Weighted clusters for the spin-1/2 Heisenberg model on the breathing kagome lattice, J = (0.6, −1)

Spins 1/2 sit on the infinite breathing kagome lattice. Its 2D cell has three sites (A1 to A3), and A2(1,−1) is A2 shifted by (1,−1) cells. Each cell's six bonds form two symmetry classes:
class 1, J₁ = 0.6: A1–A2, A1–A3, A2–A3 (making triangles)
class 2, J₂ = −1: A1–A2(1,−1), A1–A3(0,−1), A2–A3(−1,0) (making triangles)
H = Σ J Sᵢ·Sⱼ counts each bond once, with ħ = 1. Bound the ground-state energy per site, e.

Bounds are rounded outwards (lower ones down, upper ones up), and a tiny safety margin can shift even round values. Unless stated otherwise, gaps and percentages come from the printed numbers.

Let c₁, c₂ be the means of ⟨S·S⟩ over each class. Then e = 0.6 c₁ − c₂. Adding angular momenta shows −c₂ ≥ −1/4 on a bond and 3c₁ ≥ −3/4 on a triangle (A1, A2, A3). Multiplying by 1 and 0.2 and summing gives e ≥ −0.4000.

Any state bounds e from above. These repeat a unit along the given cell vectors, perhaps with commuting or disjoint gates on top, so that interval arithmetic can evaluate them on the infinite lattice.
optimized unit | repeated by | e ≤
nine unentangled spins | (1,1) (1,−2) | −0.325 + 10⁻⁶
nine spins with 18 commuting gates exp(−iθSᶻSᶻ), one a bond, in local axes | (1,1) (1,−2) | −0.3454
one 15-site and one 3-site cluster | (3,−3) (1,1) | −0.3471
one 15-site and one 3-site cluster joined by five 3-site gates | (3,−3) (1,1) | −0.3475

For Anderson's cluster bound, spread one cell's total couplings, 1.8 for c₁ and −3 for c₂, over the matching terms in a cluster, to make an operator W. Averaged over its symmetry copies, ⟨W⟩ = 3e in the ground state, so e ≥ λ/3 for its lowest eigenvalue λ. The weights can be tuned, and other terms added with weights that cancel over equivalent places, since neither changes that average. These are five of 46 clusters tried with tuned weights, each the best trade-off of bound and simplicity in its size range, except III, picked as a weaker contrast:
I, A1 with its four neighbours: A1, A2, A3, A3(0,−1), A2(1,−1)
II, a class-1 bond with two of its five neighbours and four further sites: A1, A2, A3(−1,0), A3(0,−1), A1(−1,0), A2(0,−1), A1(0,−1), A2(−1,0)
III, a hexagon with three of its six neighbours: A1, A2, A3(−1,0), A1(−1,0), A2(0,−1), A3(0,−1), A1(−1,1), A2(1,−1), A3(−1,−1)
IV, a class-2 triangle with its six neighbours and two further sites: A1, A3(0,−1), A2(1,−1), A2, A3, A1(0,−1), A2(0,−1), A1(1,−1), A3(1,−1), A2(1,−2), A3(0,−2)
V, A1 with its four neighbours and eight further sites: A1, A2, A3, A3(0,−1), A2(1,−1), A2(0,−1), A3(1,−1), A1(0,−1), A1(1,−1), A2(1,0), A3(−1,0), A1(0,1), A1(−1,1)

The table has certified lower bounds on e, with the number of free weights in brackets. The gap is from a row's best bound to the best trial state's energy, relative to that energy's magnitude, 0.3475.
cluster | sites | bonds by class | equal weights | tuned weights | added pair terms | added four-site terms | gap | seconds
I | 5 | 3+3 | −0.4001 | −0.3866 (2) | none free | none free | 11% | <0.1
II | 8 | 7+3 | −0.4077 | −0.3853 (4) | −0.3841 (9) | −0.3793 (54) | 9.2% | 0.2
III | 9 | 3+9 | −0.5358 | −0.5242 (1) | none free | none free | 51% | <0.1
IV | 11 | 9+6 | −0.3940 | −0.3761 (13) | −0.3732 (41) | not run | 7.4% | 1
V | 13 | 9+9 | −0.3916 | −0.3721 (8) | −0.3693 (28) | not run | 6.3% | 3
On V, tuned weights close 44% of the gap from −0.3916 and added pair terms 6.3%. The 8 sites of II beat the 9 of III by 0.1449.

Number the sites of V from 1 to 13. Each row's terms share its weight evenly.
for | terms | equal weight | mean in a ground state of that W | tuned weight
c₁ | 1–2, 1–3 | 0.4 | −0.218 | 0.852
c₁ | 2–3 | 0.2 | −0.218 | 0.349
c₁ | 4–6, 5–7 | 0.4 | 0.000 | 0.23
c₁ | 4–8, 5–9 | 0.4 | 0.000 | 0.23
c₁ | 6–8, 7–9 | 0.4 | −0.750 | 0.139
c₂ | 1–4, 1–5 | −2/3 | 0.247 | −1.578
c₂ | 2–11, 3–10 | −2/3 | 0.247 | −0.836
c₂ | 2–13, 3–12 | −2/3 | 0.247 | −0.836
c₂ | 4–5 | −1/3 | 0.250 | −0.119
c₂ | 10–12, 11–13 | −2/3 | 0.250 | 0.369
Equal weights let c₁ be −0.750 on 6–8 but 0.000 on the equivalent 4–6. Tuning gives these two terms the weights 0.070 and 0.12, and both means become −0.218 in a mixture of the tuned W's lowest states. For total Sᶻ = 1/2, 3/2, 5/2, 7/2, 9/2, W's lowest levels are −1.1163, −1.1163, −1.1163, −1.0913, −0.9000, and no other sector goes below the least of them. With these rounded weights, interval Cholesky factorization proves W ≥ −1.1164, so e ≥ −0.3722. The table's −0.3721 comes from a separate certificate, with the weights tuned to seven decimals.

That optimum still tells apart operators that the lattice makes equivalent. Added terms equalize the sets (a), (b) and (c) in turn, each the best of up to four tried, using eleven of the 20 further free weights.
set | added terms | mean just before its turn | weight
(a) | S·S on 4–10, 5–11 | −0.144 | 0.009
(a) | S·S on 4–13, 5–12 | −0.144 | −0.015
(a) | S·S on 6–13, 7–12 | 0.058 | 0.031
(a) | S·S on 10–13, 11–12 | −0.234 | −0.025
(b) | S·S on 1–6, 1–7 | −0.161 | −0.017
(b) | S·S on 1–10, 1–11 | −0.164 | 0.06
(b) | S·S on 2–4, 3–5 | −0.165 | −0.002
(b) | S·S on 2–12, 3–13 | −0.177 | 0.016
(b) | S·S on 4–9, 5–8 | −0.171 | −0.084
(b) | S·S on 6–11, 7–10 | −0.086 | 0.027
(c) | S·S on 2–6, 3–7 | −0.127 | 0.058
(c) | S·S on 4–11, 5–10 | −0.153 | −0.039
(c) | S·S on 8–9 | −0.079 | 0.01
(c) | S·S on 12–13 | −0.196 | −0.029
The ten earlier weights are now 0.767, 0.328, 0.294, 0.277, 0.134, −1.394, −0.619, −0.817, −0.466, 0.296. With this rounding, W ≥ −1.1093, so e ≥ −0.3698, a gain of 0.0024. With unrounded weights, the three steps bring 35%, 38% and 27% of the gain. The table's −0.3693 comes from a separate certificate, with all 28 free weights tuned to seven decimals.

The best lower bound is the table's entry for V with added pair terms, whose certificate isn't printed. So −0.3693 ≤ e ≤ −0.3475, which is 0.0225 to 0.0443 below the unentangled state's −0.325. Diagonalizing 18 sites with periods (3,−3) (1,1) gives an uncertified −0.3667.
uncertified mean | optimum of cluster V | best trial state | difference × coefficient in e
c₁ | −0.2157 | −0.1894 | 0.0158
c₂ | 0.2399 | 0.2339 | 0.0060
The last column adds up to 0.0218, which is cluster V's gap.

Retuning cluster V, without added terms, at other values of J₁ gives these bounds, beside its uncertified means:
J₁ | e ≥ | c₁ | c₂
0 | −0.2501 | −0.03 | 0.25
0.2 | −0.2884 | −0.20 | 0.25
0.4 | −0.3293 | −0.21 | 0.25
0.8 | −0.4164 | −0.22 | 0.24
1 | −0.4617 | −0.23 | 0.23
1.4 | −0.5544 | −0.23 | 0.23
Used as a trial state at another J₁, the original ground state has energy e + (c₁)(J₁ − 0.6), which can't be below that row's bound. Since e ≤ −0.3475, J₁ = 1.4 gives c₁ ≥ (−0.5544 + 0.3475)/0.8 ≥ −0.259 and J₁ = 0 gives c₁ ≤ (−0.2501 + 0.3475)/(−0.6) ≤ −0.162.